Temple and Lehmann bounds for the attractive Hellmann potential in the g wave

In the continuum in three dimensions, H = −½∇² + V(r) in atomic units, with V(r) = −(1 + e^(−5r))/r. Bound the lowest level E with ℓ = 4, using N-term polynomials in r times r⁵ e^(−0.2r) or in r² times r⁵ e^(−0.0035r²) as reduced radial functions. Errors are relative to the binding energy.

Bounds are rounded outwards (lower ones down, upper ones up), and Temple's parameter ρ is rounded down. Errors and the gap come from the printed numbers; errors marked "under" are worst cases, rounded up.

Temple's bound, E ≥ ⟨H⟩ − σ²/(ρ − ⟨H⟩) with σ² = ⟨H²⟩ − ⟨H⟩², follows from (H − E)(H − ρ) ≥ 0. It needs a ρ above ⟨H⟩ and no higher than the rest of this sector's spectrum. Interval arithmetic shows V + 10/r² ≥ −0.011676 + 0.0031782192/sinh²(0.031r) − 0.0300199102 sech²(0.031r). That Pöschl–Teller potential, a constant plus ½[α²s(s − 1)/sinh²(αr) − α²b(b + 1) sech²(αr)] with α = 0.031, s = 3.12 and b = 7.42, adds ½[−α²(b − s − 2n)²] to that constant for n nodes. It therefore has its second level at −0.011676 + ½[−(0.031·2.3)²] ≈ −0.014218, so take ρ = −0.0143. For reference, node counting gives −0.0200000001 < E < −0.0199999999. The tables give the N-term Ritz upper bound, that state's variance and Temple bound, and Lehmann's lower bound. Brackets give errors from the middle of the node count's interval.

For u = r⁵ e^(−0.2r), Hu/u = −0.02 − e^(−5r)/r. ⟨e^(−5r)/r⟩ = 1024/5147278302366225 ≈ 1.98940×10⁻¹³, so ⟨H⟩ ≈ −0.02000000000. The square is 0.0004 + 0.04e^(−5r)/r + e^(−10r)/r², so ⟨H²⟩ ≈ 0.0004000000 + 8×10⁻¹⁵ + 3×10⁻¹⁶ ≈ 0.0004000000 and σ² ≈ 3.274×10⁻¹⁶, from unrounded values. Temple subtracts (3.274×10⁻¹⁶)/0.005700 ≈ 5.744×10⁻¹⁴.
With u normalized and ru added, the matrices of 1, H and H² are S ≈ [[1, 27.5], [27.5, 825]], H ≈ [[−0.02, −0.55], [−0.55, −16]] and G ≈ [[0.0004, 0.011], [0.011, 0.314444]]. From the unrounded entries, Ritz's equation is λ² + 0.03272727273λ + 0.0002545454546 ≈ 0. Lehmann's bound, the best Temple bound in the span, is the root below ρ of det(G − ρH − λ(H − ρS)), here λ² + 0.0252536932390λ + 0.000105073864777 ≈ 0.
N | Ritz | its σ² | its Temple bound | Lehmann
1 | −0.02000000000 (under 5×10⁻⁷%) | 3.27×10⁻¹⁶ | −0.02000000001 (under 6×10⁻⁷%) | −0.02000000001 (under 6×10⁻⁷%)
2 | −0.02000000000 (under 5×10⁻⁷%) | 3.27×10⁻¹⁶ | −0.02000000001 (under 6×10⁻⁷%) | −0.02000000001 (under 6×10⁻⁷%)
3 | −0.02000000000 (under 5×10⁻⁷%) | 3.27×10⁻¹⁶ | −0.02000000001 (under 6×10⁻⁷%) | −0.02000000001 (under 6×10⁻⁷%)
At N = 3, the Ritz state's innermost 1% of probability carries over 99% of σ², and its outermost 1% carries under 1%.

For u = r⁵ e^(−0.0035r²), Hu/u = −1/r + 0.0385 − 0.0000245r² − e^(−5r)/r. ⟨1/r⟩ = 64√70/(7875√π) ≈ 0.0383622, ⟨r²⟩ = 5500/7 ≈ 785.714 and ⟨e^(−5r)/r⟩ ≈ 1.93635×10⁻¹⁵, so ⟨H⟩ ≈ −0.0191122. The square is 1/r² − 0.077/r + 0.00148225 + 0.000049r − 0.0000018865r² + 0.00000000060025r⁴ + 2e^(−5r)/r² − 0.077e^(−5r)/r + 0.000049r e^(−5r) + e^(−10r)/r², so ⟨H²⟩ ≈ 0.0015555556 − 0.0029538893 + 0.0014822500 + 0.0013426770 − 0.0014822500 + 0.0004379375 + 2×10⁻¹⁵ − 1×10⁻¹⁶ + 4×10⁻¹⁹ + 2×10⁻¹⁸ ≈ 0.000382281 and σ² ≈ 0.000017005. Temple subtracts 0.000017005/0.0048122 ≈ 0.003534.
Adding r²u gives S ≈ [[1, 785.714], [785.714, 729592]], H ≈ [[−0.0191122, −15.0266], [−15.0266, −12978.1]] and G ≈ [[0.000382281, 0.298276], [0.298276, 249.789]]. From the unrounded entries, Ritz's equation is λ² + 0.0294807λ + 0.000198163 ≈ 0. Lehmann's is λ² + 0.0216564λ − 0.0000195766 ≈ 0.
N | Ritz | its σ² | its Temple bound | Lehmann
1 | −0.01911 (4.5%) | 0.0000170 | −0.0227 (14%) | −0.0227 (14%)
2 | −0.01911 (4.5%) | 0.0000170 | −0.0227 (14%) | −0.0226 (13%)
3 | −0.01978 (1.1%) | 8.18×10⁻⁶ | −0.0213 (6.5%) | −0.02082 (4.1%)
4 | −0.01979 (1.1%) | 7.98×10⁻⁶ | −0.0213 (6.5%) | −0.02081 (4.1%)
6 | −0.019932 (0.34%) | 4.39×10⁻⁶ | −0.02072 (3.6%) | −0.02041 (2.1%)
8 | −0.019972 (0.14%) | 2.59×10⁻⁶ | −0.02043 (2.2%) | −0.02024 (1.2%)
At N = 8 (1.1 s), the Ritz state's innermost 1% of probability carries 62% of σ², and its outermost 1% carries 4%.

With ρ = −0.0143, the tables give at best −0.02000000001 ≤ E ≤ −0.02000000000, a gap of 5.0×10⁻⁸%.